# What squares of pair operators can't prove: one C=S bond and one lone pair of thioacetone with its C2–S bond stretched to 1.90 Å

Thioacetone (C₃H₆S, SMILES CC(C)=S, with its heavy atoms numbered from the left), with its C2–S bond stretched from 1.62 to 1.90 Å. Its heavy atoms lie in the yz plane. We keep 6 electrons in 5 localized RHF/cc-pVDZ orbitals, and freeze the other 34. Filled in the mean field: 1 = σ(C2–S), 2 = πx(C2–S), 3 = py(S). Empty: 4 = πx*(C2–S), 5 = σ*(C2–S).

H = Σ h_pq E_pq + ½ Σ (pq|rs) (E_pq E_rs − δ_qr E_ps), where E_pq = a†_p↑ a_q↑ + a†_p↓ a_q↓. It is defined by these rounded integrals, in millihartree, with h_pq = h_qp and (pq|rs) = (qp|rs) = (rs|pq). Any others are zero.
h11 = −2744, h22 = −2202, h33 = −2220, h44 = −1886, h55 = −2074, h15 = 94, h24 = 94
(11|11) = 608, (11|22) = 393, (11|33) = 364, (11|44) = 448, (11|55) = 514, (22|22) = 390, (22|33) = 371, (22|44) = 341, (22|55) = 384, (33|33) = 461, (33|44) = 284, (33|55) = 378, (44|44) = 494, (44|55) = 416, (55|55) = 489
(12|12) = 35, (13|13) = 18, (14|14) = 29, (15|15) = 131, (23|23) = 20, (24|24) = 90, (25|25) = 20, (34|34) = 6, (35|35) = 20, (45|45) = 27
(11|15) = 70, (11|24) = 44, (22|15) = −26, (22|24) = −39, (33|15) = −69, (33|24) = −69, (44|15) = 98, (44|24) = 88, (55|15) = 34, (55|24) = 13
(12|14) = 18, (12|25) = −9, (12|45) = 25, (13|35) = −17, (14|25) = 14, (14|45) = 22, (15|24) = 83, (23|34) = −10

Proved bounds are rounded outwards, and gaps and percentages come from the printed numbers. Means, estimates and other approximate numbers below are rounded one at a time, so a list of them can miss its exact total in the last digit, and one that shows as zero may just be small.

A lower bound L on the lowest energy E of 6 electrons is proved by writing H − L as a sum of squares |A|² = A†A, plus terms that vanish for 6 electrons. Suppose that each A is a linear combination of annihilators and products of two annihilators, or is the adjoint of one. These are the D and Q conditions on the two-electron density matrix. How high can L be? It can't exceed the mean of H under any linear rule for taking means that gives 1 the mean 1, those vanishing terms the mean 0, and each such square a nonnegative mean, even if no state has those means. The aim is to build such a rule by hand, with as low an energy as possible, and then to find a square of another type that rules it out.

## How pairs couple

The mean-field determinant Φ = |22200⟩ has the energy −2·2744 − 2·2202 − 2·2220 + 608 + 390 + 461 + 4·393 + 4·364 + 4·371 − 2·35 − 2·18 − 2·20 = −8507. Let P_pp = a_p↓ a_p↑ and P_pq = a_q↓ a_p↑ + a_p↓ a_q↑ remove singlet pairs, and let R_pq = (√2 a_q↑ a_p↑, a_q↓ a_p↑ + a_q↑ a_p↓, √2 a_q↓ a_p↓) remove a triplet pair. Write P12 for P_pq with p = 1 and q = 2, and so on. Each of these operators with p ≠ q is √2 times a normalized one.

H moves a normalized pair from the filled orbitals i, j to the empty orbitals a, b with the amplitude (ia|jb) + (ib|ja) for a singlet and (ia|jb) − (ib|ja) for a triplet, except that each doubly occupied orbital brings a factor 1/√2. Where that factor occurs once, we use 0.7, which keeps the numbers rational and just shrinks that excitation by 1%.

| singlet from | to 44 | to 45 | to 55 |
| --- | --- | --- | --- |
| 11 | 29 | 0 | 131 |
| 12 | 0 | 97 | 0 |
| 13 | 0 | 0 | 0 |
| 22 | 90 | 0 | 20 |
| 23 | 0 | 0 | 0 |
| 33 | 6 | 0 | 20 |

| triplet from | to 45 |
| --- | --- |
| 12 | −69 |
| 13 | 0 |
| 23 | 0 |

## A density matrix that no state has

In a real state, each excitation with the amplitude t has to be paid for with a probability t² of being excited. But pair operators can't tell whether several excitations share the same probability. Choose some filled orbitals and as many empty ones, and let Ω be Φ with all the electrons of the first moved into the second. Match the pairs in the first set one-to-one with those in the second, singlets with singlets and triplets with triplets, and let χ be the sum of those pair excitations of Φ, each with the sign that lowers the energy. Then take means with
ρ = (|Φ⟩⟨Φ| + t |χ⟩⟨Φ| + t |Φ⟩⟨χ| + t² |Ω⟩⟨Ω|)/(1 + t²).
With two or more orbitals in each set, this isn't a positive operator. But if A removes two electrons, with the vectors of coefficients x on the chosen filled pairs and y on the chosen empty ones, then |AΦ| ≥ |x|, |AΩ| ≥ |y| and |⟨Aχ|AΦ⟩| ≤ |x||y|. So the mean of |A|² is at least (|x| − t|y|)²/(1 + t²) ≥ 0. The same holds if A adds two, with x and y exchanged, and operators that add or remove one electron don't see χ at all. With v = −⟨χ|H|Φ⟩, which is the sum of the sizes of the matched amplitudes with each triplet counted three times, and Δ for the energy of Ω above Φ, the mean of H lies (2tv − t²Δ)/(1 + t²) below that in Φ. The best t makes this √(Δ²/4 + v²) − Δ/2. Of the choices that empty just one orbital, the table has only the main ones.

| emptied | filled | v for the best matching | Δ | lowering |
| --- | --- | --- | --- | --- |
| 1 | 5 | 131 | 1267 | 13.4 |
| 2 | 4 | 90 | 648 | 12.3 |
| 12 | 45 | 131 + 97 + 90 + 3·69 = 525 | 1797 | 142.1 |
| 13 | 45 | 131 + 6 = 137 | 1846 | 10.1 |
| 23 | 45 | 90 + 20 = 110 | 1828 | 6.6 |

The best choice has Ω = |00222⟩ and
χ = (−P55†P11 − 0.5 P45†P12 − P44†P22 + 0.5 R45†·R12) Φ.
The best t is the unrounded lowering divided by v, so take t = 0.27. The mean of H is then −8507 − 152.4987/1.0729 ≤ −8649.1, and no proof from these squares can give a higher L.

For comparison, diagonalizing gives E ≈ −8558.4, and solving the semidefinite program shows that the best such proof gives L ≈ −8691.2 (both computed, not proved). So the true correlation energy is about 51.4, these squares allow 184.2, and ρ accounts for 68% of the difference.

## Looking for a square that it makes negative

The flaw in ρ is that one rare event, Ω, supports many excitations at once. An operator that undoes one electron's excitation can see that, because it meets every pair excitation that this electron is part of. So try squares of A + Σ c B, where A is E_ia, or the spin vector S_ia = ½ a_i† σ a_a with σ the Pauli matrices, and each B is an excitation E_bj or S_bj. Here i and j are among the orbitals that Ω empties, and a and b among those that it fills. Leaving out the factor 1/(1 + t²), the mean of |E_ia|² is 2t², from Ω, that of |E_bj|² is 2, from Φ, and that of E_ia†E_bj is t m, where m = ⟨χ|E_ai E_bj|Φ⟩. Different B have no cross terms. The best coefficients are therefore c = −t m/2, and leave (2 − Σ m²/2) t². For spin vectors, with m = ⟨χ|S_ai·S_bj|Φ⟩, each 2 becomes 1.5.

| A | m | lowest mean, divided by t² |
| --- | --- | --- |
| E15 | −2 with E51, −4 with E42 | −8.00 |
| E24 | −4 with E51, −2 with E42 | −8.00 |

The lowest mean is exactly zero for the other choices of A, which are E14, E25, S14, S15, S24 and S25.

So ρ fails the G condition. Take the square |E15 + 0.27 E51 + 0.54 E42|². Its values in Φ, between Φ and χ, and in Ω are 0.729, −2.7 and 2, so its mean is
(0.729 − 5.4 t + 2 t²)/(1 + t²) ≈ −0.54.
A square can't have a negative mean in any state, so no state, pure or mixed, has the one- and two-electron density matrices of ρ.

## What such squares add to the proof

A square can raise L only if it is negative under every rule that reaches L, and it stays useful in a tight proof only if it is nearly zero in the true ground state. These can pull apart, so beside each of the most negative ones, up to five in all, try the same operators with the coefficients that make it smallest in the ground state. The last column is the rise in the best L when that one square is allowed too (computed, not proved).

| operator to square | mean with ρ | mean in the ground state | rise in L |
| --- | --- | --- | --- |
| E15 + 0.27 E51 + 0.54 E42 | −0.544 | 0.412 | 37.3 |
| E15 + 0.08 E51 + 0.13 E42 | −0.163 | 0.010 | 19.7 |
| E24 + 0.54 E51 + 0.27 E42 | −0.544 | 0.426 | 17.2 |
| E24 + 0.13 E51 + 0.15 E42 | −0.203 | 0.056 | 0.0 |

## Result

It is proved that squares of pair operators alone can't give a bound above −8649.1 for this Hamiltonian, which is about 91 millihartree below the computed E. With all the squares in the last table they would give about −8653.9, and with every square of a one-electron operator (the full G condition) about −8561.0.

# The same method for 6 electrons in 5 orbitals of the molecule FC1=CO1

The molecule C₂HFO (SMILES FC1=CO1, with its heavy atoms numbered from the left). Bond lengths in Å: C2–C3 1.30; C3–O 1.66. We keep 6 electrons in 5 localized RHF/6-31G orbitals, and freeze the other 24. Filled in the mean field: 1 = p(C3) − p(O), 2 = p(O), 3 = π(C2–C3). Empty: 4 = π*(C2–C3), 5 = σ*(C3–O). Only the repulsion integrals that round to at least 10 millihartree in size are kept, and the mean field of the others is included in h.

H = Σ h_pq E_pq + ½ Σ (pq|rs) (E_pq E_rs − δ_qr E_ps), where E_pq = a†_p↑ a_q↑ + a†_p↓ a_q↓. It is defined by these rounded integrals, in millihartree, with h_pq = h_qp and (pq|rs) = (qp|rs) = (rs|pq). Any others are zero.
h11 = −3033, h22 = −3068, h33 = −2262, h44 = −2007, h55 = −2325, h12 = 3, h13 = 27, h14 = −48, h15 = 249, h23 = −118, h24 = 197, h34 = −38, h35 = 82, h45 = −1
(11|11) = 608, (11|22) = 597, (11|33) = 341, (11|44) = 370, (11|55) = 482, (22|22) = 742, (22|33) = 307, (22|44) = 365, (22|55) = 433, (33|33) = 505, (33|44) = 447, (33|55) = 454, (44|44) = 506, (44|55) = 403, (55|55) = 580
(12|12) = 29, (14|14) = 11, (15|15) = 123, (24|24) = 41, (25|25) = 13, (34|34) = 125, (35|35) = 26, (45|45) = 12
(11|14) = 16, (11|15) = −106, (11|24) = −66, (11|34) = 10, (11|35) = −22, (22|14) = 16, (22|15) = −145, (22|24) = −105, (22|34) = 37, (22|35) = −19, (33|15) = 72, (33|24) = 34, (33|34) = −55, (44|15) = 21, (44|23) = 18, (44|24) = 35, (44|34) = 54, (55|15) = 43, (55|23) = −14, (55|24) = −16, (55|34) = −73, (55|35) = −14
(12|25) = −14, (13|35) = 11, (15|24) = 45, (15|34) = −49, (23|34) = 27, (35|45) = −13

A lower bound L on the lowest energy E of 6 electrons is proved by writing H − L as a sum of squares |A|² = A†A, plus terms that vanish for 6 electrons. Suppose that each A is a linear combination of annihilators and products of two annihilators, or is the adjoint of one.

## How pairs couple

The mean-field determinant Φ = |22200⟩ has the energy −2·3033 − 2·3068 − 2·2262 + 608 + 742 + 505 + 4·597 + 4·341 + 4·307 − 2·29 = −9949.

| singlet from | to 44 | to 45 | to 55 |
| --- | --- | --- | --- |
| 11 | 11 | 0 | 123 |
| 12 | 0 | 45 | 0 |
| 13 | 0 | −49 | 0 |
| 22 | 41 | 0 | 13 |
| 23 | 0 | 0 | 0 |
| 33 | 125 | 0 | 26 |

| triplet from | to 45 |
| --- | --- |
| 12 | −45 |
| 13 | 49 |
| 23 | 0 |

## A density matrix that no state has

Of the choices that empty just one orbital, the table has only the main ones.

| emptied | filled | v for the best matching | Δ | lowering |
| --- | --- | --- | --- | --- |
| 1 | 5 | 123 | 1164 | 12.9 |
| 3 | 4 | 125 | 755 | 20.2 |
| 12 | 45 | 123 + 45 + 41 + 3·45 = 344 | 3242 | 36.1 |
| 13 | 45 | 123 + 49 + 125 + 3·49 = 444 | 1649 | 111.9 |
| 23 | 45 | 13 + 125 = 138 | 1641 | 11.5 |

The best choice has Ω = |02022⟩ and
χ = (−P55†P11 + 0.5 P45†P13 − P44†P33 − 0.5 R45†·R13) Φ.
The best t is the unrounded lowering divided by v, so take t = 0.25. The mean of H is then −9949 − 118.9375/1.0625 ≤ −10060.9, and no proof from these squares can give a higher L.

For comparison, diagonalizing gives E ≈ −10003.1, and solving the semidefinite program shows that the best such proof gives L ≈ −10130.2 (both computed, not proved). So the true correlation energy is about 54.1, these squares allow 181.2, and ρ accounts for 45% of the difference.

## Looking for a square that it makes negative

| A | m | lowest mean, divided by t² |
| --- | --- | --- |
| E15 | −2 with E51, 4 with E43 | −8.00 |
| E34 | 4 with E51, −2 with E43 | −8.00 |

The lowest mean is exactly zero for the other choices of A, which are E14, E35, S14, S15, S34 and S35.

So ρ fails the G condition. Take the square |E15 + 0.25 E51 − 0.5 E43|². Its values in Φ, between Φ and χ, and in Ω are 0.625, −2.5 and 2, so its mean is
(0.625 − 5 t + 2 t²)/(1 + t²) ≈ −0.47.
A square can't have a negative mean in any state, so no state, pure or mixed, has the one- and two-electron density matrices of ρ.

## What such squares add to the proof

The last column is the rise in the best L when that one square is allowed too (computed, not proved).

| operator to square | mean with ρ | mean in the ground state | rise in L |
| --- | --- | --- | --- |
| E15 + 0.25 E51 − 0.5 E43 | −0.471 | 0.395 | 25.2 |
| E15 + 0.11 E51 − 0.09 E43 | −0.117 | 0.029 | 0.0 |
| E34 − 0.5 E51 + 0.25 E43 | −0.471 | 0.369 | 28.3 |
| E34 − 0.09 E51 + 0.17 E43 | −0.142 | 0.019 | 4.1 |

## Result

It is proved that squares of pair operators alone can't give a bound above −10060.9 for this Hamiltonian, which is about 58 millihartree below the computed E. With all the squares in the last table they would give about −10100.6, and with every square of a one-electron operator (the full G condition) about −10005.9.

# The same method for 6 electrons in 5 orbitals of methylhydrazine

Methylhydrazine (CH₆N₂, SMILES CNN, with its heavy atoms numbered from the left). Bond lengths in Å: C–N2 1.45; C–H6 1.09. We keep 6 electrons in 5 localized RHF/6-31G* orbitals, and freeze the other 20. Filled in the mean field: 1 = σ(C–N2), 2 = σ(C–H6), 3 = sp(N3). Empty: 4 = σ*(C–N2), 5 = σ*(C–H6).

H = Σ h_pq E_pq + ½ Σ (pq|rs) (E_pq E_rs − δ_qr E_ps), where E_pq = a†_p↑ a_q↑ + a†_p↓ a_q↓. It is defined by these rounded integrals, in units of 10 millihartree, with h_pq = h_qp and (pq|rs) = (qp|rs) = (rs|pq). Any others are zero.
h11 = −291, h22 = −248, h33 = −207, h44 = −191, h55 = −161, h12 = −12, h13 = 4, h14 = −2, h15 = −2, h23 = −2, h24 = −8, h25 = −21, h34 = −4, h35 = −1, h45 = −3
(11|11) = 77, (11|22) = 40, (11|33) = 27, (11|44) = 67, (11|55) = 41, (22|22) = 70, (22|33) = 17, (22|44) = 43, (22|55) = 64, (33|33) = 73, (33|44) = 26, (33|55) = 17, (44|44) = 65, (44|55) = 43, (55|55) = 63
(12|12) = 1, (14|14) = 17, (15|15) = 1, (24|24) = 2, (25|25) = 16, (34|34) = 1, (45|45) = 2
(11|12) = 1, (11|13) = 1, (11|14) = −6, (11|23) = 1, (11|24) = 3, (11|25) = 9, (11|34) = 2, (11|35) = 1, (11|45) = 1, (22|12) = 2, (22|13) = 1, (22|14) = 8, (22|15) = 2, (22|24) = 1, (22|34) = 2, (22|35) = 1, (22|45) = 1, (33|13) = −1, (33|14) = −4, (33|15) = −1, (33|24) = 1, (33|25) = 2, (33|34) = −4, (33|35) = −3, (44|12) = 1, (44|13) = 1, (44|14) = −3, (44|23) = 1, (44|24) = 2, (44|25) = 10, (44|34) = 2, (44|35) = 1, (55|12) = 1, (55|13) = 1, (55|14) = 9, (55|15) = 2, (55|24) = 1, (55|25) = −1, (55|34) = 2, (55|35) = 1, (55|45) = 1
(12|14) = 1, (12|15) = 1, (12|24) = 1, (12|25) = 1, (12|45) = 1, (13|14) = 1, (14|25) = 4, (14|45) = −1, (15|24) = 1, (15|45) = 2, (24|25) = 1, (24|45) = 2, (25|34) = 1, (25|45) = −1

A lower bound L on the lowest energy E of 6 electrons is proved by writing H − L as a sum of squares |A|² = A†A, plus terms that vanish for 6 electrons. Suppose that each A is a linear combination of annihilators and products of two annihilators, or is the adjoint of one.

## How pairs couple

The mean-field determinant Φ = |22200⟩ has the energy −2·291 − 2·248 − 2·207 + 77 + 70 + 73 + 4·40 + 4·27 + 4·17 − 2·1 = −938.

| singlet from | to 44 | to 45 | to 55 |
| --- | --- | --- | --- |
| 11 | 17 | 0 | 1 |
| 12 | 0 | 5 | 0 |
| 13 | 0 | 0 | 0 |
| 22 | 2 | 1.4 | 16 |
| 23 | 0 | 1 | 0 |
| 33 | 1 | 0 | 0 |

| triplet from | to 45 |
| --- | --- |
| 12 | 3 |
| 13 | 0 |
| 23 | −1 |

## A density matrix that no state has

Of the choices that empty just one orbital, the table has only the main ones.

| emptied | filled | v for the best matching | Δ | lowering |
| --- | --- | --- | --- | --- |
| 1 | 4 | 17 | 192 | 1.49 |
| 2 | 5 | 16 | 171 | 1.48 |
| 12 | 45 | 17 + 5 + 16 + 3·3 = 47 | 359 | 6.05 |
| 13 | 45 | 17 | 496 | 0.58 |
| 23 | 45 | 16 + 1 + 1 + 3·1 = 21 | 421 | 1.04 |

The best choice has Ω = |00222⟩ and
χ = (−P44†P11 − 0.5 P45†P12 − P55†P22 − 0.5 R45†·R12) Φ.
The best t is the unrounded lowering divided by v, so take t = 0.13. The mean of H is then −938 − 6.1529/1.0169 ≤ −944.05, and no proof from these squares can give a higher L.

For comparison, diagonalizing gives E ≈ −941.30, and solving the semidefinite program shows that the best such proof gives L ≈ −945.08 (both computed, not proved). So the true correlation energy is about 3.30, these squares allow 7.08, and ρ accounts for 73% of the difference.

## Looking for a square that it makes negative

| A | m | lowest mean, divided by t² |
| --- | --- | --- |
| E14 | −2 with E41, −4 with E52 | −8.00 |
| E25 | −4 with E41, −2 with E52 | −8.00 |

The lowest mean is exactly zero for the other choices of A, which are E15, E24, S14, S15, S24 and S25.

So ρ fails the G condition. Take the square |E14 + 0.13 E41 + 0.26 E52|². Its values in Φ, between Φ and χ, and in Ω are 0.169, −1.3 and 2, so its mean is
(0.169 − 2.6 t + 2 t²)/(1 + t²) ≈ −0.13.
A square can't have a negative mean in any state, so no state, pure or mixed, has the one- and two-electron density matrices of ρ.

## What such squares add to the proof

The last column is the rise in the best L when that one square is allowed too (computed, not proved).

| operator to square | mean with ρ | mean in the ground state | rise in L |
| --- | --- | --- | --- |
| E14 + 0.13 E41 + 0.26 E52 | −0.133 | 0.112 | 0.17 |
| E14 + 0.09 E41 + 0.03 E52 | −0.026 | 0.001 | 1.19 |
| E25 + 0.26 E41 + 0.13 E52 | −0.133 | 0.111 | 0.17 |
| E25 + 0.03 E41 + 0.09 E52 | −0.026 | 0.000 | 1.31 |

## Result

It is proved that squares of pair operators alone can't give a bound above −944.05 for this Hamiltonian, which is about 28 millihartree below the computed E. With all the squares in the last table they would give about −942.82, and with every square of a one-electron operator (the full G condition) about −941.39.